Blume–Capel model on the diamond lattice, with J₁, J₂, J₃ and D

The infinite diamond lattice has sites (0,0,0), (1,1,1), repeated with periods (2,2,0), (2,0,2) and (0,2,2), with metric R² = x² + y² + z². Each site has a spin S = 0 or ±1, and H = Σ J SᵢSⱼ + Σ D Sᵢ², counting each pair once, with couplings labelled by symmetry class.

class | R² | example | pairs per site
1 | 3 | (0,0,0) to (1,1,1) | 2
2 | 8 | (0,0,0) to (2,2,0) | 6
3 | 11 | (0,0,0) to (−3,1,1) | 6

Bound the ground-state energy per site, E₀, for (J₁, J₂, J₃, D) = (3, 1, −1, 8), (4, 1, −1, 2), (−5, 2, −1, 1), (−10, 1, −2, −2), (−5, 3, 1, 4) and (4, 1, 2, 1).

With spatial averages Q = ⟨S²⟩ and C = ⟨SᵢSⱼ⟩, the energy per site is E = 2J₁C₁ + 6J₂C₂ + 6J₃C₃ + DQ. An inequality that holds in every state of a small cluster can be averaged over all the cluster's symmetry images. That makes it a linear constraint on these moments in any configuration, periodic or not. Below, a, b, c, … are the values on a cluster's sites, in order, and brackets give the classes of their pairs. Each step adds a constraint that the last optimum violates, and minimizes E again. The steps were picked from a wider search, with the final certificate known.

For (3, 1, −1, 8), E = 8Q + 6C₁ + 6C₂ − 6C₃. Term by term, E ≥ −18 at the moments (Q, C₁, C₂, C₃) = (0, −1, −1, 1).
On the pair a (0,0,0), b (−3,1,1) [in class 3], the integer N = a−b has ⟨N⟩ = 0 and ⟨N²⟩ = 2Q − 2C₃, so N(N−1) ≥ 0 gives L₁ = Q − C₃ ≥ 0. It was −1 at the last optimum; now linear programming gives E ≥ −12 at (0, −1, −1, 0).
On (0,0,0), (2,2,0) [in class 2], a² + b² + 2ab ≥ 0 in all 3² states, so L₂ = Q + C₂ ≥ 0. It was −1; now E ≥ −10 at (1, −1, −1, 1).
On the triangle a (0,0,0), b (2,2,0), c (3,−1,1) [ab in class 2; ac, bc in 3], (a+b−2c)(a+b−2c−1) ≥ 0 gives L₃ = 3Q + C₂ − 4C₃ ≥ 0. It was −2; now E ≥ −7 at (1, −1, −1, 1/2).
On (0,0,0), (2,2,0), (1,1,1) [ac, bc in 1; ab in 2], a² + b² + 2c² + 2ab + 3ac + 3bc ≥ 0 in all 3³ states, so L₄ = 2Q + 3C₁ + C₂ ≥ 0. It was −2; now E ≥ −3 at (1, −1/3, −1, 1/2).
On the regular tetrahedron a (0,0,0), b (−2,2,0), c (−2,0,2), d (0,2,2), add these lines, whose means follow the arrows:
  a² + b² + c² + d² → 4Q
  2(ab + ac + ad + bc + bd + cd) → 12C₂
Over 3⁴ states the least sum is 0, so L₅ = Q + 3C₂ ≥ 0. It was −2; now E ≥ −4/3 at (1, −5/9, −1/3, 2/3).
On the tetrahedron a (0,0,0), b (2,2,0), c (3,−1,1), d (1,1,1) [ad, bd in 1; ab, cd in 2; ac, bc in 3], a² + b² + c² + 2ab − 2ac + ad − 2bc + bd − cd ≥ 0 in all 3⁴ states, so L₆ = 3Q + 2C₁ + C₂ − 4C₃ ≥ 0. It was −10/9; now E ≥ 0 at (0, 0, 0, 0).
The certificate is E = L₄ + (7/6)L₅ + (3/2)L₆ + (1/3)Q, in which no term is negative. From above, a search of periodic cells suggests S = 0 everywhere. Per cell SᵢSⱼ sums to 0 over 4, 0 over 12 and 0 over 12 pairs, which matches the optimum, so E₀ = 0.
Relative to the ordering energy (a uniformly random configuration’s energy minus this one’s), 16/3, the gap went 338%, 225%, 188%, 131%, 56%, 25%, 0, and dropping one constraint reopens it to 56% (L₄), 38% (L₅) or 25% (L₆). For general couplings the multipliers are (2J₁ + 3J₃)/3 on L₄, (36J₂ + 3J₃ − 4J₁)/18 on L₅, −3J₃/2 on L₆ and (21J₃ + 9D − 10J₁ − 18J₂)/9 on Q. Varying J₂ alone, the proof holds for 5/12 ≤ J₂ ≤ 7/6.

For (4, 1, −1, 2), E = 2Q + 8C₁ + 6C₂ − 6C₃. With L₁ to L₆, E ≥ −61/9 at (1, −5/9, −1/3, 7/18).
On the sites of L₄, ab + ac + bc ≥ −1 in all 3³ states, so L₇ = 1 + 2C₁ + C₂ ≥ 0. It was −4/9; now E ≥ −17/3 at (1, −1/3, −1/3, 1/2).
On the tetrahedron a (3,1,−1), b (2,−2,0), c (0,0,0), d (2,0,2) [bc, bd, cd in 2; ab, ac, ad in 3], 2a² − 2ab − 2ac − 2ad + bc + bd + cd ≥ −1 in all 3⁴ states, so L₈ = 1 + 2Q + 3C₂ − 6C₃ ≥ 0. It was −1; now E ≥ −5 at (1, −1/2, 0, 1/2).
The certificate is E + 5 = (1/2)L₆ + (7/2)L₇ + (2/3)L₈ + (5/6)(1 − Q). Take S = −1 where x + y − z ≡ 0, 5 mod 8; otherwise S = +1 (4-site cell). Per cell SᵢSⱼ sums to −4 over 8, 0 over 24 and 12 over 24 pairs, which matches the optimum, so E₀ = −5.
Relative to the ordering energy, 4/3 + 5 = 19/3, the gap went 28%, 11%, 0, and dropping one constraint reopens it to 16% (L₆), 23% (L₇) or 11% (L₈). The simpler choice of S = 0 everywhere has moments (0, 0, 0, 0), so the certificate's nonzero terms are L₇ = 1, L₈ = 1 and 1 − Q = 1, and it lies (7/2)·1 + (2/3)·1 + (5/6)·1 = 5 above the lower bound.

For (−5, 2, −1, 1), E = Q − 10C₁ + 12C₂ − 6C₃. With L₁ to L₈, E ≥ −15 at (1, 1, −1/3, 1/3).
On the sites of L₄, (2c−a−b)(2c−a−b−1) ≥ 0 gives L₉ = 3Q − 4C₁ + C₂ ≥ 0. It was −4/3; now E ≥ −35/3 at (1, 2/3, −1/3, 1/3).
On the sites of L₄, ab − ac − bc ≥ −1 in all 3³ states, so L₁₀ = 1 − 2C₁ + C₂ ≥ 0. It was −2/3; now E ≥ −25/3 at (1, 1/3, −1/3, 1/3).
On the centred tetrahedron a (0,0,0), b (2,2,0), c (1,1,1), d (2,0,2), e (0,2,2), add:
  2c² + a² + b² + d² + e² → 6Q
  −3(ac + bc + cd + ce) → −12C₁
  2(ab + ad + ae + bd + be + de) → 12C₂
Over 3⁵ states the least sum is 0, so L₁₁ = Q − 2C₁ + 2C₂ ≥ 0. It was −1/3; now E ≥ −7 at (1, 1/2, 0, 1/2).
On a (1,−1,−1), b (2,−2,0), c (0,0,0), d (3,−1,1), e (1,1,1), f (0,−2,2), g (2,0,2), add:
  −(ab + ac + bd + ce + dg + eg) → −6C₁
  ad + ae + bc + bf + bg + cf + cg + de + fg → 9C₂
  −(af + ag + be + cd + df + ef) → −6C₃
Over 3⁷ states the least sum is −3, so L₁₂ = 1 − 2C₁ + 3C₂ − 2C₃ ≥ 0. It was −1; now E ≥ −4 at (3/4, 5/8, 1/4, 1/4).
The certificate is E + 4 = L₁₀ + L₁₁ + 3L₁₂. Take S = −1 where 3y + 2z ≡ 0, 1, 2, 5, 6, 7 mod 12; otherwise S = +1 (12-site cell). Per cell SᵢSⱼ sums to 8 over 24, −8 over 72 and 0 over 72 pairs, and the moments are (1, 1/3, −1/9, 0), so −4 ≤ E₀ ≤ −11/3. The gap, 2/9 + 1/9 = 1/3, comes from L₁₀ = 2/9 and L₁₁ = 1/9. The search did not close it.
Relative to the ordering energy, 2/3 + 11/3 = 13/3, the gap went 262%, 185%, 108%, 77%, 7.7%, and dropping one constraint widens it to 15% (L₁₀), 22% (L₁₁) or 77% (L₁₂). The simpler choice of S = +1 everywhere has moments (1, 1, 1, 1), so the certificate's nonzero term is L₁₁ = 1, and it lies 1 above the lower bound.

For (−10, 1, −2, −2), E = −2Q − 20C₁ + 6C₂ − 12C₃. With L₁ to L₁₂, E ≥ −28 at (1, 1, 1, 1).
The certificate is E + 28 = 2L₁₂ + 2(1 − Q) + 16(1 − C₁) + 8(1 − C₃). Take S = +1 everywhere. Per cell SᵢSⱼ sums to 4 over 4, 12 over 12 and 12 over 12 pairs, which matches the optimum, so E₀ = −28.
For general couplings the multipliers are 2J₂ on L₁₂, −D on (1 − Q), −2J₁ − 4J₂ on (1 − C₁) and −4J₂ − 6J₃ on (1 − C₃). Varying D alone, the proof holds for D ≤ 0.

For (−5, 3, 1, 4), E = 4Q − 10C₁ + 18C₂ + 6C₃. With L₁ to L₁₂, E ≥ −29/3 at (1, 1/6, −1/3, −1).
On the sites of L₁₁, add:
  −(ac + bc + cd + ce) → −4C₁
  ab + ad + ae + bd + be + de → 6C₂
Over 3⁵ states the least sum is −2, so L₁₃ = 1 − 2C₁ + 3C₂ ≥ 0. It was −1/3; now E ≥ −35/4 at (3/4, 1/8, −1/4, −1).
On a (4,0,0), b (0,4,0), c (1,1,1), d (3,3,1), e (3,1,3), f (1,3,3), g (0,0,4), k (4,4,4), add:
  5(a² + b² + c² + d² + e² + f² + g² + k²) → 40Q
  8(cd + ce + cf + de + df + ef) → 48C₂
  7(ac + ad + ae + bc + bd + bf + cg + dk + eg + ek + fg + fk) → 84C₃
Over 3⁸ states the least sum is −4, so L₁₄ = 1 + 10Q + 12C₂ + 21C₃ ≥ 0. It was −31/2; now E ≥ −121/28 at (3/4, 1/8, −1/4, −11/42).
On a (2,0,−2), b (1,−1,−1), c (3,1,−1), d (2,−2,0), e (0,0,0), f (4,0,0), g (2,2,0), k (3,−1,1), l (1,1,1), m (2,0,2), o (0,2,2), add:
  5(e² + g² + m²) + 4(a² + b² + c² + d² + f² + k²) + 3l² → 42Q
  2(ab + ac + bd + cf + dk + el + fk + gl + lm) − 3lo → 15C₁
  6(ae + ag + de + dm + fg + fm) + 4(bl + cl + eg + em + gm + kl) + 3(eo + go + mo) + 2(ad + af + bc + bk + ck + df) → 81C₂
  8(ak + bf + cd) + 6(bg + bm + ce + cm + ek + gk) + 4(al + dl + fl) → 72C₃
Over 3¹¹ states the least sum is 0, so L₁₅ = 14Q + 5C₁ + 27C₂ + 24C₃ ≥ 0. It was −107/56; now E ≥ −1394/327 at (272/327, 27/109, −55/327, −341/981).
The certificate is E + 1394/327 = (116/109)L₁₁ + (1312/327)L₁₃ + (82/327)L₁₄ + (10/327)L₁₅. Take S = −1 where x + y − z ≡ 0, 1 mod 8; otherwise S = +1 (4-site cell). Per cell SᵢSⱼ sums to 4 over 8, 0 over 24 and −12 over 24 pairs, and the moments are (1, 1/2, 0, −1/2), so −1394/327 ≤ E₀ ≤ −4. The gap, (82/327)·(1/2) + (10/327)·(9/2) = 86/327, comes from L₁₄ = 1/2 and L₁₅ = 9/2. The search did not close it.
Relative to the ordering energy, 8/3 + 4 = 20/3, the gap went 85%, 71%, 4.8%, 3.9%, and dropping one constraint widens it to 11% (L₁₁), 17% (L₁₃), 17% (L₁₄) or 4.8% (L₁₅). The simpler choice of S = 0 everywhere has moments (0, 0, 0, 0), so the certificate's nonzero terms are L₁₃ = 1 and L₁₄ = 1, and it lies (1312/327)·1 + (82/327)·1 = 1394/327 above the lower bound.

For (4, 1, 2, 1), E = Q + 8C₁ + 6C₂ + 12C₃. With L₁ to L₁₅, E ≥ −40/3 at (1, −11/12, 5/6, −1).
On the sites of L₃, ab + ac + bc ≥ −1 in all 3³ states, so L₁₆ = 1 + C₂ + 2C₃ ≥ 0. It was −1/6; now E ≥ −13 at (1, −1, 1, −1).
The certificate is E + 13 = (1/2)L₄ + (13/4)L₇ + (9/4)L₁₆ + (15/2)(1 + C₃). Take S = −1 where x ≡ 1 mod 2; otherwise S = +1 (2-site cell). Per cell SᵢSⱼ sums to −4 over 4, 12 over 12 and −12 over 12 pairs, which matches the optimum, so E₀ = −13.
Relative to the ordering energy, 2/3 + 13 = 41/3, the gap went 2.4%, 0, and dropping one constraint reopens it to 1.5% (L₄) or 2.4% (L₁₆). Dropping just L₇ costs nothing. As Q = 1 + (1/2)L₄ − (3/4)L₇ + (1/4)L₁₆ − (1/2)(1 + C₃), and Q ≤ 1 always, any configuration within ε of E₀ has 1 − (3/13)ε ≤ Q ≤ 1.

The searches whose results were kept took 0.7 s.